Temple's inequality by Wick ordering in two dimensions

(a) A particle in two dimensions has H = −∇² + V with V = x⁴ + x²y² + y⁴/4 + 4x² (ħ²/2m = 1). E₀ is its lowest energy. Enclose E₀ from the mean and variance of H in a Gaussian.
(b) As in (a), with V = x⁴ + x²y² + y⁴/4 + 4x² + y².
(c) As in (a), with V = x⁴ + x²y² + y⁴/4 + 4x² + 4y².

Bounds are rounded outwards (lower ones down, upper ones up), and energy variances are rounded up. Gaps and percentages come from the rounded numbers as printed.

(a) The ground state is unchanged by every reversal of coordinates that keeps V; let E₁ be the next such level. With V₀ = 25x²/4 + y²,
  V − V₀ = (x² + y²/4 − 9/8)² + (3/16)(y² − 7/6)² + x²y²/2 − 73/48
V₀'s first such excited state is the one that grows as y² times its Gaussian, at 5/2 + 1 + 2 + 2 = 15/2, so E₁ ≥ 15/2 − 73/48 > 59/10 = ρ. If E₁ ≥ ρ, then (H − E₀)(H − ρ) ≥ 0, so a state of mean energy η < ρ and variance σ² gives Temple's bounds η − σ²/(ρ − η) ≤ E₀ ≤ η.

If a Gaussian φ² gives x the variance α, the Wick powers :x²: = x² − α, :x³: = x³ − 3αx and :x⁴: = x⁴ − 6αx² + 3α² are orthogonal, with ⟨(:xⁿ:)²⟩ = n!αⁿ. Mixed powers are their products. In them, the constant term of Hφ/φ is η and the rest gives σ².

Take φ = e^(−x² − y²/2), with variances (1/4, 1/2). Then
  Hφ/φ = x⁴ + x²y² + y⁴/4 − y² + 3
    = :x⁴: + :x²y²: + (1/4):y⁴: + 2:x²: + 3
  σ² = (3/32) + (1/16) + (1/4)²(3/2) + 2²(1/8) ≤ 0.75
with 67% of that from :x²:. So η = 3 and E₀ ≥ 3 − 0.75/(59/10 − 3) = 159/58 > 2.741.

Take φ = e^(−5x²/4 − y²/2), with variances (1/5, 1/2). Then
  Hφ/φ = x⁴ + x²y² + y⁴/4 − 9x²/4 − y² + 7/2
    = :x⁴: + :x²y²: + (1/4):y⁴: − (11/20):x²: − (1/20):y²: + 1183/400
  σ² = (24/625) + (1/25) + (1/4)²(3/2) + (11/20)²(2/25) + (1/20)²(1/2) ≤ 0.198
with 47% of that from :y⁴:. So η = 1183/400 and E₀ ≥ 1183/400 − 0.198/(59/10 − 1183/400) > 2.890.

So 2.890 ≤ E₀ ≤ 2.958, a gap of 2.3% of the zero-point energy. Numerically (uncertified) E₀ ≈ 2.9410. On the same scale the lower bounds 2.741 and 2.890 miss it by 6.8% and 1.7%, and the upper bounds 3.000 and 2.958 by 2.0% and 0.58%.

(b) With V₀ = 25x²/4 + 9y²/4,
  V − V₀ = (x² + y²/4 − 9/8)² + (3/16)(y² − 11/6)² + x²y²/2 − 91/48
V₀'s first such excited state is the one that grows as y² times its Gaussian, at 5/2 + 3/2 + 3 + 3 = 10, so E₁ ≥ 10 − 91/48 > 81/10 = ρ.

Take φ = e^(−5x²/4 − 3y²/4), with variances (1/5, 1/3). Then
  Hφ/φ = x⁴ + x²y² + y⁴/4 − 9x²/4 − 5y²/4 + 4
    = :x⁴: + :x²y²: + (1/4):y⁴: − (43/60):x²: − (11/20):y²: + 1021/300
  σ² = (24/625) + (4/225) + (1/4)²(8/27) + (43/60)²(2/25) + (11/20)²(2/9) ≤ 0.184
with 37% of that from :y²:. So η = 1021/300 and E₀ ≥ 1021/300 − 0.184/(81/10 − 1021/300) > 3.3641.

Take φ = e^(−6x²/5 − 7y²/10), with variances (5/24, 5/14). Then
  Hφ/φ = x⁴ + x²y² + y⁴/4 − 44x²/25 − 24y²/25 + 19/5
    = :x⁴: + :x²y²: + (1/4):y⁴: − (107/700):x²: − (907/4200):y²: + 53167/15680
  σ² = (625/13824) + (625/28224) + (1/4)²(1875/4802) + (107/700)²(25/288) + (907/4200)²(25/98) ≤ 0.106
with 43% of that from :x⁴:. So η = 53167/15680 and E₀ ≥ 53167/15680 − 0.106/(81/10 − 53167/15680) > 3.3682.

So 3.3682 ≤ E₀ ≤ 3.3908, a gap of 0.67% of the zero-point energy. Numerically (uncertified) E₀ ≈ 3.38272. On the same scale the lower bounds 3.3641 and 3.3682 miss it by 0.55% and 0.43%, and the upper bounds 3.4034 and 3.3908 by 0.61% and 0.24%.

(c) With V₀ = 4x² + 4y²,
  V − V₀ = (x² + y²/2)²
V₀'s first such excited state is the one that grows as x² times its Gaussian, at 2 + 2 + 4 + 4 = 12, so E₁ ≥ 12 = ρ.

Take φ = e^(−5x²/4 − 5y²/4), with variances (1/5, 1/5). Then
  Hφ/φ = x⁴ + x²y² + y⁴/4 − 9x²/4 − 9y²/4 + 5
    = :x⁴: + :x²y²: + (1/4):y⁴: − (17/20):x²: − (7/4):y²: + 429/100
  σ² = (24/625) + (4/625) + (1/4)²(24/625) + (17/20)²(2/25) + (7/4)²(2/25) ≤ 0.35
with 70% of that from :y²:. So η = 429/100 and E₀ ≥ 429/100 − 0.35/(12 − 429/100) > 4.2446.

Take φ = e^(−7x²/6 − 13y²/12), with variances (3/14, 3/13). Then
  Hφ/φ = x⁴ + x²y² + y⁴/4 − 13x²/9 − 25y²/36 + 9/2
    = :x⁴: + :x²y²: + (1/4):y⁴: + (59/819):x²: − (439/3276):y²: + 141021/33124
  σ² = (243/4802) + (81/8281) + (1/4)²(1944/28561) + (59/819)²(9/98) + (439/3276)²(18/169) ≤ 0.0671
with 75% of that from :x⁴:. So η = 141021/33124 and E₀ ≥ 141021/33124 − 0.0671/(12 − 141021/33124) > 4.2486.

So 4.2486 ≤ E₀ ≤ 4.2574, a gap of 0.21% of the zero-point energy. Numerically (uncertified) E₀ ≈ 4.25406. On the same scale the lower bounds 4.2446 and 4.2486 miss it by 0.22% and 0.13%, and the upper bounds 4.2900 and 4.2574 by 0.84% and 0.079%.